Replacing the long-range repulsion in a 12-dot piece of the triangular lattice by a short-range lower bound

The dots, with one orbital each, lie on a triangular grid:

   1   2   3
 4       5   6   7
   8   9      10  11
    12

The 17 nearest-neighbour bonds are 1–2–3, 5–6–7, 8–9, 10–11, 1–4, 2–5, 3–5, 3–6, 4–8, 5–9, 6–10, 7–10, 7–11, 8–12 and 9–12. The Hamiltonian is H = −t Σ hᵢⱼ + U Σ nᵢ↑nᵢ↓ + Σ Vᵢⱼnᵢnⱼ, where hᵢⱼ = Σσ (c†ᵢσ cⱼσ + h.c.) hops along a bond. Here t = 1 and U = 12, so energies are in units of t. The last sum has each pair of dots once. At r spacings apart, Vᵢⱼ is 3/r rounded to 0.01.

E₀ is the lowest energy of this finite extended Hubbard model with three electrons. How much of the repulsion can a short-range model keep, while staying below it as an operator?

Bounds are rounded outwards (lower ones down, upper ones up), and the uniform repulsion W is rounded down. Errors come from the printed numbers.

Up to one-body terms the repulsion is ½Σᵢⱼ Vᵢⱼnᵢnⱼ, with Vᵢᵢ = U. Some of its rows are:
dot 1: 12.00, 3.00, 1.50, 3.00, 1.73, 1.13, 0.83, 1.73, 1.50, 0.87, 0.69, 1.13
dot 2: 3.00, 12.00, 3.00, 1.73, 3.00, 1.73, 1.13, 1.50, 1.73, 1.13, 0.87, 1.13
dot 3: 1.50, 3.00, 12.00, 1.13, 3.00, 3.00, 1.73, 1.13, 1.50, 1.50, 1.13, 1.00
dot 4: 3.00, 1.73, 1.13, 12.00, 1.50, 1.00, 0.75, 3.00, 1.73, 0.83, 0.65, 1.50
dot 5: 1.73, 3.00, 3.00, 1.50, 12.00, 3.00, 1.50, 1.73, 3.00, 1.73, 1.13, 1.50
dot 6: 1.13, 1.73, 3.00, 1.00, 3.00, 12.00, 3.00, 1.13, 1.73, 3.00, 1.73, 1.13

Put xᵢ = nᵢ − ρᵢ, with ρ = (0.16, 0.29, 0.25, 0.18, 0.23, 0.18, 0.31, 0.35, 0.2, 0.28, 0.31, 0.26) rounded from the density of H's numerical ground state, so that Σxᵢ = 0; all eigenvalues below are on such neutral vectors. If V − W is positive semidefinite on them, dropping ½x·(V − W)x can only lower the energy. This is Onsager's argument, and it leaves the repulsion W and a one-body potential. The simpler model's ground state, tried in the full H, also gives an upper bound. A uniform on-site W can be as large as V's least eigenvalue, 7.775, whose charge pattern is (0.27, −0.41, 0.20, −0.20, 0.46, −0.48, 0.19, 0.19, −0.30, 0.20, −0.16, 0.04). With W = 7.77, the dropped term's mean in H's numerical ground state is spread over V's eigenvectors as follows.

eigenvalue v | ⟨x²⟩ along it | ½(v − 7.77)⟨x²⟩
7.775 | 0.2313 | 0.001
8.140 | 0.2421 | 0.045
8.259 | 0.2285 | 0.056
8.558 | 0.2867 | 0.113
8.910 | 0.2858 | 0.163
9.248 | 0.2532 | 0.187
9.543 | 0.2326 | 0.206
10.024 | 0.2193 | 0.247
12.366 | 0.1356 | 0.312
13.782 | 0.0723 | 0.217
16.646 | 0.0354 | 0.157

A small semidefinite program then chooses, for each of three ranges, a W that is positive semidefinite on neutral vectors and makes that mean nearly least, and V − W ⪰ 0 is checked exactly after rounding. The longest-ranged W is not shown. The table has each entry where some W isn't 0.

dot or pair | V | W on-site | W up to one bond
1 | 12.00 | 7.79 | 9.86
2 | 12.00 | 7.73 | 9.92
3 | 12.00 | 8.61 | 9.75
4 | 12.00 | 7.83 | 9.72
5 | 12.00 | 7.78 | 9.45
6 | 12.00 | 6.42 | 9.24
7 | 12.00 | 8.85 | 10.04
8 | 12.00 | 8.00 | 10.03
9 | 12.00 | 7.92 | 9.85
10 | 12.00 | 8.70 | 10.24
11 | 12.00 | 8.35 | 10.60
12 | 12.00 | 8.97 | 10.55
1–2 | 3.00 | 0 | 1.24
1–4 | 3.00 | 0 | 1.24
2–3 | 3.00 | 0 | 1.25
2–5 | 3.00 | 0 | 1.12
3–5 | 3.00 | 0 | 0.95
3–6 | 3.00 | 0 | 0.90
4–8 | 3.00 | 0 | 1.09
5–6 | 3.00 | 0 | 0.90
5–9 | 3.00 | 0 | 0.84
6–7 | 3.00 | 0 | 0.85
6–10 | 3.00 | 0 | 0.99
7–10 | 3.00 | 0 | 1.38
7–11 | 3.00 | 0 | 1.54
8–9 | 3.00 | 0 | 1.24
8–12 | 3.00 | 0 | 1.52
9–12 | 3.00 | 0 | 1.40
10–11 | 3.00 | 0 | 1.60

Each interacting model's energy is certified by Cholesky factorization in every spin sector, in about 0.05 s. The best determinant found gives −3.449, which is 0.205 above the last row's upper bound. Errors are measured from that bound, as shares of this correlation energy.

W | largest eigenvalue of V − W | dropped term's mean in H's state | Σ⟨nᵢ↑nᵢ↓⟩ in the simpler model | E₀ ≥ | E₀ ≤ | lower bound's error
none (Hartree) | 16.65 | 10.339 | 0.23 | −15.159 | −0.489 | 5612%
uniform on-site | 8.88 | 1.704 | 0.02 | −5.530 | −3.415 | 915%
on-site | 8.54 | 1.297 | 0.02 | −5.194 | −3.325 | 751%
up to one bond | 3.78 | 0.376 | 0.01 | −4.045 | −3.639 | 191%
up to two bonds | 2.58 | 0.156 | 0.01 | −3.815 | −3.649 | 79%
all of V | 0.00 | 0.000 | 0.01 | −3.655 | −3.654 | –

Cutting V off in the fluctuations x, while keeping the one-body potential, isn't safe. Taking U alone or U and the bonds' Vᵢⱼ as W leaves least eigenvalues of −4.23 and −4.59 in V − W, and gives energies of about −0.740 and −3.380, both above E₀.